The second electron miniband of a GaAs/AlGaAs superlattice with ten layers in 32.7 nm

At zero in-plane momentum, an electron's envelope u(z) has H = −(d/dz) p (d/dz) + V, with p = (38.1/m) meV nm² for a relative mass m. These model layers repeat without end:

layer | material | d (nm) | V (meV) | m
1 | Al0.4Ga0.6As | 2 | 330 | 0.1
2 | GaAs | 5 | 0 | 0.067
3 | Al0.4Ga0.6As | 1.5 | 330 | 0.1
4 | GaAs | 5 | 0 | 0.067
5 | Al0.4Ga0.6As | 1.5 | 330 | 0.1
6 | GaAs | 6 | 0 | 0.067
7 | Al0.4Ga0.6As | 2 | 330 | 0.1
8 | GaAs | 5 | 0 | 0.067
9 | Al0.4Ga0.6As | 1.2 | 330 | 0.1
10 | GaAs | 3.5 | 0 | 0.067

Enclose miniband 2 for all Bloch vectors, in meV.

All bounds are rounded outwards (lower ones down, upper ones up). Widths, gaps and percentages come from the printed bounds.

A free (Neumann) cut lets u jump, so it can only lower the levels. A hard (Dirichlet) one forces u = 0, and can only raise them. Neither leaves any dependence on the Bloch vector. Cutting all ten interfaces leaves boxes with levels V + p(jπ/d)², from j = 0 if free and j = 1 if hard. Here p ≈ 381.0, 568.7, 381.0, 568.7, 381.0, 568.7, 381.0, 568.7, 381.0, 568.7 and pπ²/d² ≈ 940.1, 224.5, 1671, 224.5, 1671, 155.9, 940.1, 224.5, 2611, 458.2. Rounded outwards, the free levels start 0, 0, 0 and the hard ones 156, 225, 225.

Cutting through the middles of layers 1, 3, 5, 7 and 9 leaves five wells.

between layers | lowest free levels ≥ | lowest hard levels ≤
1 and 3 | 60.7 | 111.3, 456.4
3 and 5 | 56.7, 262.1 | 117.8
5 and 7 | 49.5, 213.0 | 85.4, 347.5
7 and 9 | 57.1 | 116.2
9 and 1 | 82.0 | 190.2

Sorted, these put miniband 2 in [56.7, 111.3] and miniband 3 above 57.1, which doesn't separate them.

Each level is certified by a count. A layer's solution with end values u and w gives ⟨H − E⟩ = a(u² + w²) − 2buw, where q = √(|E − V|/p), a = pq cot qd and b = pq/sin qd (hyperbolic if E < V). Adding these forms gives an exact Schur complement, a cyclic matrix in which neighbouring interfaces couple by −b (the last by +b if u is antiperiodic). So the levels below E number Σ ⌊qd/π⌋, over layers with E > V, plus that matrix's negative pivots (Wittrick–Williams).

By Floquet theory the bottom of miniband 2 is the second antiperiodic level. At E = 66.8, with p and q unrounded in the later columns:

layer | E − V | q | qd | a | b
1 | −263.2 | 0.8312 | 1.662 | 340.31 | 124.63
2 | 66.8 | 0.3427 | 1.714 | −28.04 | 196.91
3 | −263.2 | 0.8312 | 1.247 | 373.71 | 198.45
4 | 66.8 | 0.3427 | 1.714 | −28.04 | 196.91
5 | −263.2 | 0.8312 | 1.247 | 373.71 | 198.45
6 | 66.8 | 0.3427 | 2.056 | −102.87 | 220.38
7 | −263.2 | 0.8312 | 1.662 | 340.31 | 124.63
8 | 66.8 | 0.3427 | 1.714 | −28.04 | 196.91
9 | −263.2 | 0.8312 | 0.997 | 416.40 | 270.39
10 | 66.8 | 0.3427 | 1.200 | 75.87 | 209.15

From the interface before layer 1, the diagonal is 416.18, 312.27, 345.67, 345.67, 345.67, 270.84, 237.44, 312.27, 388.36, 492.27 and the corner entry 209.15. These rounded entries have pivots 416, 275, 205, 153, 92.6, −154, 552, 284, 252, 1.2, of the same signs as the exact ones, so the count is 0 + 1 = 1 and the bottom is above 66.8.

The top of miniband 2 is the second periodic level. At E = 71.9:

layer | E − V | q | qd | a | b
1 | −258.1 | 0.8231 | 1.646 | 337.80 | 125.58
2 | 71.9 | 0.3556 | 1.778 | −42.49 | 206.62
3 | −258.1 | 0.8231 | 1.235 | 371.59 | 199.35
4 | 71.9 | 0.3556 | 1.778 | −42.49 | 206.62
5 | −258.1 | 0.8231 | 1.235 | 371.59 | 199.35
6 | 71.9 | 0.3556 | 2.133 | −127.53 | 239.06
7 | −258.1 | 0.8231 | 1.646 | 337.80 | 125.58
8 | 71.9 | 0.3556 | 1.778 | −42.49 | 206.62
9 | −258.1 | 0.8231 | 0.988 | 414.59 | 271.21
10 | 71.9 | 0.3556 | 1.245 | 68.42 | 213.46

From the interface before layer 1, the diagonal is 406.22, 295.31, 329.10, 329.10, 329.10, 244.06, 210.27, 295.31, 372.10, 483.01 and the corner entry −213.46. These rounded entries have pivots 406, 256, 163, 84.8, −175, 472, 89.1, 118, 11.5, −53.0, of the same signs as the exact ones, so the count is 0 + 2 = 2 and the top is below 71.9.

Bisecting on the same count gives the levels for each choice of cut:

cut at | bottom ≥ | top ≤ | excess over the last row's width | time
every interface | 0 | 225 | 4373% | –
every barrier | 56.7 | 111.3 | 985% | 0.9 s
middle of layer 1 only | 66.14 | 72.59 | 28% | 0.2 s on average
middle of layer 2 only | 66.40 | 73.75 | 46% | –
middle of layer 3 only | 65.29 | 74.15 | 76% | –
middle of layer 4 only | 62.1 | 74.0 | 137% | –
middle of layer 5 only | 60.3 | 72.0 | 133% | –
middle of layer 6 only | 58.9 | 73.2 | 184% | –
middle of layer 7 only | 64.80 | 73.65 | 76% | –
middle of layer 8 only | 64.69 | 72.34 | 52% | –
middle of layer 9 only | 64.93 | 72.04 | 41% | –
middle of layer 10 only | 65.89 | 71.86 | 19% | –
no cut | 66.83 | 71.86 | – | 0.3 s

The free cut in layer 5 loses about 6.5 at the bottom. Adding γu² just after it and subtracting γu² just before it changes nothing in the uncut crystal, but makes the bound 66.36 at γ = −320, 66.83 at γ = −640 and 66.57 at γ = −1300 meV nm. These γ are chosen from the uncut crystal's edge state, as about half, once and twice its p(du/dz)/u ≈ −636 there.

With no cut, the bottom is also at most 66.84 and the top at least 71.85, so the width lies in [5.01, 5.03]. Miniband 1 ends in [56.37, 56.38], so the gap below lies in [10.45, 10.47]. Miniband 3 starts in [74.17, 74.18], so the gap above lies in [2.31, 2.33].